Barta bounds for the 6gδ level of PH¹⁵⁺ at R = 1.2

An electron in ℝ³ has H = −½Δ − 15/r_A − 1/r_B in atomic units, with A and B fixed 1.2 apart. With ξ = (r_A+r_B)/1.2 and η = (r_B−r_A)/1.2, 6gδ is ρ²e^(2iφ)f(ξ)g(η), in cylindrical ρ and φ, where f has one node and g has 2 nodes. We enclose its energy E without any integral.

Bounds are rounded outwards (lower ones down, upper ones up). Gaps come from the printed bounds.

For E = −(25/18)p², 2r_Ar_B(H−E) acts on fg as the sum of
X = −(ξ²−1)∂² − 6ξ∂ + p²(ξ²−1) − 19.2ξ and Y = −(1−η²)∂² + 6η∂ + p²(1−η²) − 16.8η.
X's second eigenvalue α and Y's third β grow with p and cancel at 6gδ, so α + β ≥ 0 at some p proves E ≥ −(25/18)p². Barta's inequality, applied between the nodes, keeps them within the ranges of Xf/f and Yg/g for trial functions with the right numbers of nodes. These ratios have poles unless Xf and Yg vanish at the nodes.

From below, take p = 1.603, t = (ξ−1)/(ξ+1) in [0,1), and f = (ξ+1)^(2.989) e^(−1.603ξ)h(t). Then Xf/f has the term (3.206×5.989 − 19.2)ξ ≥ 0.000734, and the rest is −18.5497 − 14.9121t − [t(1−t)²h″ + (3 − 2.434t − 6.978t²)h′]/h. Put h = (t−0.5234)exp(∫v dt) with v = ℓ + (t−0.5234)(−0.329), where ℓ ≈ 0.7804 has the least degree that makes Xf vanish at 0.5234. That makes the rest
−15.6758 − 2.2443t + 4.7533t² − 3.5781t³ + 0.8433t⁴ − 0.1082t⁵,
whose turning and end values are −15.6758 at t = 0, −16.0218 at 0.38, −15.9511 at 0.80 and −16.0097 at 1. Adding the ξ term's 0.000734, α ≥ −16.022.
Put g = (η−0.022)(η−0.642)exp(∫v dη) with v = ℓ + (η−0.022)(η−0.642)(0.005 − 0.001η), where ℓ ≈ 1.6795 − 0.0249η has the least degree that makes Yg vanish at 0.022 and 0.642. Then Yg/g = 2.5696 − 16.8η − 2.5696η² − (1−η²)(2.7927 − 0.0834η + 0.0168η² − 0.0037η³ + (9×10⁻⁵)η⁴ − (1×10⁻⁵)η⁵ + (1×10⁻⁶)η⁶) + 6η(1.6796 − 0.0282η + 0.0057η² − 0.001η³) − (−16.3159 − 6.6636η + 0.1021η² − 0.0213η³ + 0.004η⁴), the last bracket coming from differentiating the factor (η−0.022)(η−0.642). That is
16.0928 + 0.0243η − 0.0650η² − 0.0244η³ + 0.0067η⁴ − 0.0037η⁵ + (9×10⁻⁵)η⁶ − (1×10⁻⁵)η⁷ + (1×10⁻⁶)η⁸,
whose turning and end values are 16.0384 at η = −1, 16.0950 at 0.17 and 16.0309 at 1. So β ≥ 16.030, α + β ≥ 0.008, and E ≥ −(25/18)(1.603)² ≥ −3.569. Here and below, coefficients are shown rounded, but each step and value uses the exact ones.

From above, take p = 1.598, and f = (ξ+1)^(3.007) e^(−1.598ξ)h(t). Then Xf/f has the term (3.196×6.007 − 19.2)ξ ≤ −0.001628, and the rest is −18.6314 − 15.0560t − [t(1−t)²h″ + (3 − 2.378t − 7.014t²)h′]/h. Put h = (t−0.5254)exp(∫v dt) with v = ℓ + (t−0.5254)(−0.529), where ℓ ≈ 0.7841 has the least degree that makes Xf vanish at 0.5254. That makes the rest
−16.1075 − 1.1580t + 4.8282t² − 5.7784t³ + 1.6833t⁴ − 0.2798t⁵,
whose turning and end values are −16.1075 at t = 0, −16.1919 at 0.17, −16.1041 at 0.53 and −16.8122 at 1. Adding the ξ term's −0.001628, α ≤ −16.105.
Put g = (η−0.022)(η−0.642)exp(∫v dη) with v = ℓ + (η−0.022)(η−0.642)(0.006 − 0.002η), where ℓ ≈ 1.6795 − 0.0249η has the least degree that makes Yg vanish at 0.022 and 0.642. Then Yg/g = 2.5536 − 16.8η − 2.5536η² − (1−η²)(2.7921 − 0.0823η + 0.0194η² − 0.0071η³ + 0.0002η⁴ − (3×10⁻⁵)η⁵ + (4×10⁻⁶)η⁶) + 6η(1.6796 − 0.0289η + 0.0073η² − 0.002η³) − (−16.3172 − 6.6583η + 0.0994η² − 0.0267η³ + 0.008η⁴)
= 16.0788 + 0.0180η − 0.0536η² − 0.0046η³ − 0.0007η⁴ − 0.0071η⁵ + 0.0002η⁶ − (3×10⁻⁵)η⁷ + (4×10⁻⁶)η⁸,
whose turning and end values are 16.0183 at η = −1, 16.0803 at 0.16 and 16.0309 at 1. So β ≤ 16.081, α + β ≤ −0.024, and E ≤ −(25/18)(1.598)² ≤ −3.546.

At p = 1.603, α's floor −16.022 becomes −18.97 with the node 0.5234 at 0.5134, −17.14 with the node 0.5234 at 0.5334 and −16.14 without the coefficient −0.329. At p = 1.603, β's floor 16.030 becomes 13.43 with the node 0.022 at −0.028, 9.08 with the node 0.022 at 0.072, 6.31 with the node 0.642 at 0.592, 10.53 with the node 0.642 at 0.692, 16.020 without the coefficient 0.005 and 16.032 without the coefficient −0.001. A floor can rise here because the certificate's numbers were rounded. Without (ξ+1)^(2.989), Xf/f would fall like −9.582ξ and give no bound.

Tuning p, the nodes and the polynomials in the two exponents, of the listed degrees in t and η, gives these bounds on E. It starts from a fit to the finite-difference results below. The slack is how far the floors lie under α and β at the true p.
degrees | lower | upper | gap/(−E) | slack under α, β | time
1, 2 | −3.58 | −3.43 | 4.2% | 0.1, 0.01 | 70 ms
1, 3 | −3.58 | −3.43 | 4.2% | 0.1, 0.001 | 80 ms
2, 4 | −3.5627 | −3.5527 | 0.28% | 0.03, 0.0002 | 80 ms
2, 5 | −3.5627 | −3.5527 | 0.28% | 0.03, 2×10⁻⁵ | 80 ms
3, 6 | −3.5589 | −3.5572 | 0.048% | 0.001, 3×10⁻⁶ | 90 ms
4, 8 | −3.558710 | −3.558614 | 0.0027% | 0.0004, <10⁻⁶ | 0.1 s
5, 10 | −3.558662 | −3.558646 | 0.00045% | 2×10⁻⁵, <10⁻⁶ | 0.1 s

Finite differences, uncertified, give E ≈ −3.55866 and α = −β ≈ −16.07, with f vanishing at t ≈ 0.524 and g vanishing at η ≈ 0.022 and 0.642.